Closed walks for free fermions on an infinite decorated chain of five sites per cell

Each site has one fermion mode, and the number of particles is free. H is the sum of h over all shifts of the site numbers by multiples of 5. Enclose the ground-state energy per cell, e₀, for
  (a) h = (−c₁†c₃ + c₁†c₄ − 2c₁†c₅ − 2c₂†c₅ + c₂†c₆ − c₃†c₄ − 2c₃†c₅ + c₃†c₈ − c₅†c₈ + h.c.)
  (b) h = (−c₁†c₃ − 2c₁†c₄ − 2c₁†c₅ + c₂†c₅ − 2c₂†c₆ − c₃†c₄ − 2c₃†c₅ + c₃†c₈ − 2c₅†c₈ + h.c.) − c₁†c₁ − c₂†c₂ − c₃†c₃ + c₄†c₄ + c₅†c₅
  (c) h = (−c₁†c₃ − c₁†c₄ − c₁†c₅ − c₂†c₅ + c₂†c₆ + c₃†c₄ − c₃†c₅ − c₃†c₈ − c₅†c₈ + h.c.) + c₁†c₁ − c₂†c₂ + c₃†c₃ + c₄†c₄ − c₅†c₅

Bounds, including intermediate ones, are rounded outwards (lower ones down, upper ones up). Percentages come from the rounded numbers as printed.

(a) Let T be the one-particle matrix, with traces per cell. Filling its negative levels gives e₀ = (tr T − S)/2, with S = tr |T|. S is bounded through the traces of powers of T, which are sums over closed walks. Here tr T = 0. Applied to each site's unit vector, T, T² and T³ give the nonzero amplitudes (with × marking repeats)
  site 1: {−2, −1, 1 ×2}, {−1 ×2, 1 ×2, 2, 3, 4, 7}, {−29, −11, −6, −4, −2, −1 ×3, 1 ×4, 3 ×2, 4, 5, 9}
  site 2: {−2, 1}, {−2, 1 ×2, 4 ×2, 5}, {−27, −4 ×2, −3, −2, −1, 3, 4 ×3, 7, 9}
  site 3: {−2, −1 ×3, 1 ×2}, {−2 ×2, −1 ×5, 1 ×5, 2 ×2, 3, 4, 9}, {−34, −17, −11, −6, −4, −3 ×3, −2, −1 ×5, 1 ×4, 2, 3, 4 ×3, 5, 7, 15 ×2}
  site 4: {−1, 1}, {−1 ×3, 1 ×3, 2}, {−6, −3, −1 ×5, 1 ×6, 2 ×2, 4}
  site 5: {−2 ×3, −1}, {−2 ×3, −1 ×2, 1 ×2, 2 ×3, 13}, {−34, −29, −27, −17, −4 ×3, −3, −2 ×3, −1 ×2, 1 ×4, 2 ×3, 7 ×2}
Their squared norms add up to tr T² = 7 + 5 + 9 + 2 + 13 = 36, tr T⁴ = 82 + 63 + 132 + 10 + 197 = 484 and tr T⁶ = 1165 + 962 + 2243 + 80 + 3200 = 7650. By Hölder's inequality, √((tr T²)³/tr T⁴) ≤ S ≤ √(n tr T²) for n sites. That is √(36³/484) ≤ S ≤ √(5·36), or 9.8181 ≤ S ≤ 13.4165.

By the rows' sums of absolute values, every level has a size x between 0 and 7. Sum over the levels a polynomial that is nonnegative there, and whose only odd power is x:
  (2x − 5)²(7 − x)(x + 12) = −4x⁴ + 411x² − 1805x + 2100, so S ≤ (−4·484 + 411·36 + 2100·5)/1805 = 4672/361 ≤ 12.9419
  (x² − 6x + 7)²(x² + 12x + 43) = x⁶ − 51x⁴ + 1191x² − 3024x + 2107, so S ≤ (7650 − 51·484 + 1191·36 + 2107·5)/3024 ≤ 12.0295
Finally, e₀ = −S/2.

Hence −6.0148 ≤ e₀ ≤ −4.9090, a gap of 23% of the upper bound's depth below the spectrum's mean (at 0). A grid of wavevectors gives −5.699 (uncertified).

(b) Here tr T = −1. Applied to each site's unit vector, T, T² and T³ give the nonzero amplitudes
  site 1: {−2 ×3, −1 ×2}, {−2, −1, 1, 2, 3, 4, 8, 14}, {−50, −36, −35, −32, −25, −10, −6, −3, −1, 1 ×4, 2, 3, 4, 9}
  site 2: {−2, −1, 1}, {−2 ×2, 4 ×3, 6}, {−32, −18, −14, −8, −4 ×2, −2, 4 ×5, 6, 14}
  site 3: {−2 ×2, −1 ×3, 1 ×2}, {−2 ×4, −1 ×3, 1 ×2, 2 ×3, 3, 8, 13}, {−48, −38, −27, −25, −18, −15, −9, −8 ×2, −6, −2 ×3, −1 ×4, 1 ×3, 3, 4, 5 ×2, 9, 18 ×2}
  site 4: {−2, −1, 1}, {−1 ×2, 1, 2 ×2, 4, 6 ×2}, {−35, −27, −9, −4, −3, −1 ×3, 1 ×3, 2 ×4, 4, 6}
  site 5: {−2 ×3, 1 ×2}, {−2 ×3, 2 ×2, 4 ×3, 6, 14}, {−50, −48, −38, −10, −8, −6 ×2, −4, −2 ×2, 2 ×4, 4 ×4, 12 ×2, 14 ×2}
So tr T² = 14 + 6 + 13 + 6 + 14 = 53, tr T⁴ = 295 + 92 + 275 + 99 + 300 = 1061 and tr T⁶ = 6930 + 1956 + 6719 + 2134 + 7268 = 25007. By Hölder's inequality, √(53³/1061) ≤ S ≤ √(5·53), or 11.8455 ≤ S ≤ 16.2789.

Now x ≤ 9:
  (x − 3)²(9 − x)(x + 15) = −x⁴ + 162x² − 864x + 1215, so S ≤ (−1061 + 162·53 + 1215·5)/864 = 425/27 ≤ 15.7408
  (x² − 7x + 10)²(x² + 14x + 59) = x⁶ − 68x⁴ + 2211x² − 6860x + 5900, so S ≤ (25007 − 68·1061 + 2211·53 + 5900·5)/6860 ≤ 14.5105
Finally, e₀ = (−1 − S)/2.

Hence −7.7553 ≤ e₀ ≤ −6.4227, a gap of 22% of the upper bound's depth below the spectrum's mean (at −1/2). A grid of wavevectors gives −7.450.

(c) Here tr T = 1. Applied to each site's unit vector, T, T² and T³ give the nonzero amplitudes
  site 1: {−1 ×3, 1 ×2}, {−3, −2, 1 ×3, 2, 5}, {−14, −10, −7, −2 ×3, −1 ×4, 1 ×2, 2, 3 ×2, 5, 9}
  site 2: {−1 ×2, 1}, {−1 ×2, 1 ×2, 2, 3}, {−7, −5, −3, −2 ×2, −1 ×3, 1 ×4, 5}
  site 3: {−1 ×5, 1 ×2}, {−2, −1 ×4, 1 ×7, 2 ×2, 3, 7}, {−14 ×3, −9, −7, −4, −3 ×2, −2 ×3, −1 ×7, 1 ×5, 3 ×2, 11, 12}
  site 4: {−1, 1 ×2}, {−3, −1 ×4, 3 ×2}, {−10, −4, −3, −1 ×3, 1 ×6, 2, 9, 12}
  site 5: {−1 ×5}, {−1 ×2, 1 ×6, 2 ×2, 5}, {−11, −9, −7 ×3, −3 ×2, −2 ×2, −1 ×7, 1 ×5}
So tr T² = 5 + 3 + 7 + 3 + 5 = 23, tr T⁴ = 45 + 17 + 81 + 31 + 41 = 215 and tr T⁶ = 491 + 123 + 1059 + 363 + 387 = 2423. By Hölder's inequality, √(23³/215) ≤ S ≤ √(5·23), or 7.5226 ≤ S ≤ 10.7239.

Now x ≤ 7:
  (x − 2)²(7 − x)(x + 11) = −x⁴ + 89x² − 324x + 308, so S ≤ (−215 + 89·23 + 308·5)/324 = 281/27 ≤ 10.4075
  (x² − 5x + 5)²(x² + 10x + 30) = x⁶ − 35x⁴ + 575x² − 1250x + 750, so S ≤ (2423 − 35·215 + 575·23 + 750·5)/1250 = 9.4984
  x(x − 3)²(7 − x)(13x² + 169x + 600) = −13x⁶ + 934x⁴ − 19953x² + 37800x, so S ≥ (13·2423 − 934·215 + 19953·23)/37800 ≥ 7.6615
Finally, e₀ = (1 − S)/2.

Hence −4.2492 ≤ e₀ ≤ −3.3307, a gap of 24% of the upper bound's depth below the spectrum's mean (at 1/2). A grid of wavevectors gives −3.896.